A particle in a floor plan of 16 rectangles

· · · A · · ·
· · · B C · ·
D E F G H I J
K L M N · · ·
· O · · · · ·
· P · · · · ·

The columns are 2, 2, 2, 1, 1, 3 and 1 wide, and the rows, from the top, 1, 1, 1, 4, 4 and 1 high. Bound the lowest eigenvalue λ of the continuum −∇² in the lettered region, with ψ = 0 on its walls. Where is the coarse lower bound's slack?

Bounds are rounded outwards (lower ones down, upper ones up). Gaps come from the printed bounds.

Enlarging the region lowers λ, so the enclosing 12×12 box gives λ ≥ π²(1/144 + 1/144) ≥ 0.1370. Rounding it into a disc of the same area 53 also lowers it (Faber–Krahn), so λ ≥ 2.4048²π/53 ≥ 0.3427. Along a wall-to-wall chord of length ℓ, the kinetic energy is at least π²/ℓ² per unit probability. Summed over the axis-parallel chords through a point, 1/ℓ² is 1/144 + 1/100 = 61/3600 in E; 1/144 + 1/49 = 193/7056 in G; 1/100 + 1/49 = 149/4900 in L; 1/49 + 1/49 = 2/49 in N; 1/144 + 1/25 = 169/3600 in D and F; 1/49 + 1/25 = 74/1225 in K and M; and no less in A, B, C, H, I, J, O and P. So λ ≥ 61π²/3600 ≥ 0.1672.

The inscribed 7×5 rectangle DEFGKLMN gives λ ≤ 74π²/1225 ≤ 0.5963. A better trial state mixes the normalized ground states of two rectangles, each extended by zero: u₁ on DEFGKLMN (7×5, level 0.5963) and u₂ on ELOP (2×10, level 2.567). Where they overlap, (∫uᵢuⱼ, ∫∇uᵢ·∇uⱼ) is (0.390, 0.118) for u₁u₂. These are rounded to the safe side, and ψ = 50u₁ + 3u₂ has ∫ψ² ≥ 2626 and ∫|∇ψ|² ≤ 1549.253, so λ ≤ 0.5900.

Hersch's method gives each shared edge its own number p, and adds p∫ψ² over that edge to the energy on one side and −p∫ψ² on the other, which changes nothing in total. Each rectangle then separates into intervals with these Robin coefficients at their ends (∞ at walls), and λ is at least the lowest rectangle's level. The table gives each interval's two coefficients and its ground state, with rounded constants and coordinates measured within the rectangle, and adds up the exact levels, each rounded down.

rectangle | x ends: ground state | y ends: ground state | level ≥
A | (∞, ∞): sin(πx) | (−3.06, ∞): sinh(3.05(1−y)) | 9.869 − 9.280 = 0.589
B | (∞, 0.92): sin(2.00x) | (−1.88, 3.06): sinh(1.86(1−y) + 0.70) | 4.006 − 3.452 = 0.554
C | (−0.92, ∞): sin(0.486(1−x)) | (−0.89, ∞): sin(0.568(1−y)) | 0.236 + 0.322 = 0.558
D | (∞, −0.26): sin(0.572x) | (−0.92, ∞): sin(0.486(1−y)) | 0.327 + 0.236 = 0.563
E | (0.26, 0.05): cos(0.372x − 0.61) | (−0.86, ∞): sin(0.639(1−y)) | 0.138 + 0.408 = 0.546
F | (−0.05, 0.54): cos(0.403x + 0.12) | (−0.86, ∞): sin(0.639(1−y)) | 0.162 + 0.408 = 0.570
G | (−0.54, 1.87): sin(0.470(1−x) + 0.25) | (−0.48, 1.88): sin(0.580(1−y) + 0.30) | 0.220 + 0.336 = 0.556
H | (−1.87, 3.05): sinh(1.85(1−x) + 0.70) | (∞, 0.89): sin(1.99y) | −3.413 + 3.964 = 0.551
I | (−3.05, 3.06): sinh(3.05(3−x) + 3.2) | (∞, ∞): sin(πy) | −9.303 + 9.869 = 0.566
J | (−3.06, ∞): sinh(3.05(1−x)) | (∞, ∞): sin(πy) | −9.280 + 9.869 = 0.589
K | (∞, −0.4): sin(0.380x) | (∞, 0.92): sin(0.634y) | 0.144 + 0.402 = 0.546
L | (0.4, 0.16): cos(0.496x − 0.68) | (1.38, 0.86): sin(0.549y + 0.38) | 0.245 + 0.301 = 0.546
M | (−0.16, 0.92): sin(0.390(2−x) + 0.40) | (∞, 0.86): sin(0.628y) | 0.152 + 0.394 = 0.546
N | (−0.92, ∞): sin(0.486(1−x)) | (∞, 0.48): sin(0.568y) | 0.236 + 0.322 = 0.558
O | (∞, ∞): sin(πx/2) | (1.57, −1.38): sinh(1.38y + 1.4) | 2.467 − 1.905 = 0.562
P | (∞, ∞): sin(πx/2) | (∞, −1.57): sinh(1.38y) | 2.467 − 1.918 = 0.549

Hence λ ≥ 0.546, set by E, K, L and M. Subdividing tightens this. Each row below uses the optimal p on its grid for the lower bound, and Rayleigh–Ritz with piecewise biquadratic functions for the upper one. Graded parts grow as 1:3:5:… from both ends.

parts per side | numbers p | functions | lower | upper | gap/upper | time
1 | 19 | 39 | 0.547 | 0.576 | 5.0% | 8 ms
2 equal | 102 | 205 | 0.552 | 0.570 | 3.2% | 30 ms
4 equal | 460 | 921 | 0.5581 | 0.5670 | 1.6% | 50 ms
8 equal | 1944 | 3889 | 0.5619 | 0.5662 | 0.76% | 0.2 s
8 graded | 1944 | 3889 | 0.5639 | 0.5657 | 0.32% | 0.2 s
16 graded | 7984 | 15969 | 0.56510 | 0.56561 | 0.090% | 0.8 s

The certificate's 0.546 closes 91% of the gap between Faber–Krahn's 0.3427 and the upper bound 0.56561.

With undivided rectangles, the best p makes all 16 levels equal, and their Lagrange multipliers act as probabilities. On the best trial state the 16 inequalities have a total slack of 0.56561 − 0.547 ≈ 0.019. The shares, uncertified, are:

rectangle | multiplier | trial probability | slack
L | 50.7% | 50.4% | 73.4%
M | 30.2% | 30.7% | 7.8%
K | 12.4% | 12.5% | 5.6%
E | 1.9% | 2.2% | 0.2%
N | 1.6% | 1.6% | 1.1%
F | 1.5% | 1.5% | 1.2%
D | 0.6% | 0.6% | 0.2%
O | 0.9% | 0.4% | 5.3%
G | 0.2% | 0.1% | 4.6%
the other seven together | <0.1% | <0.1% | 0.6%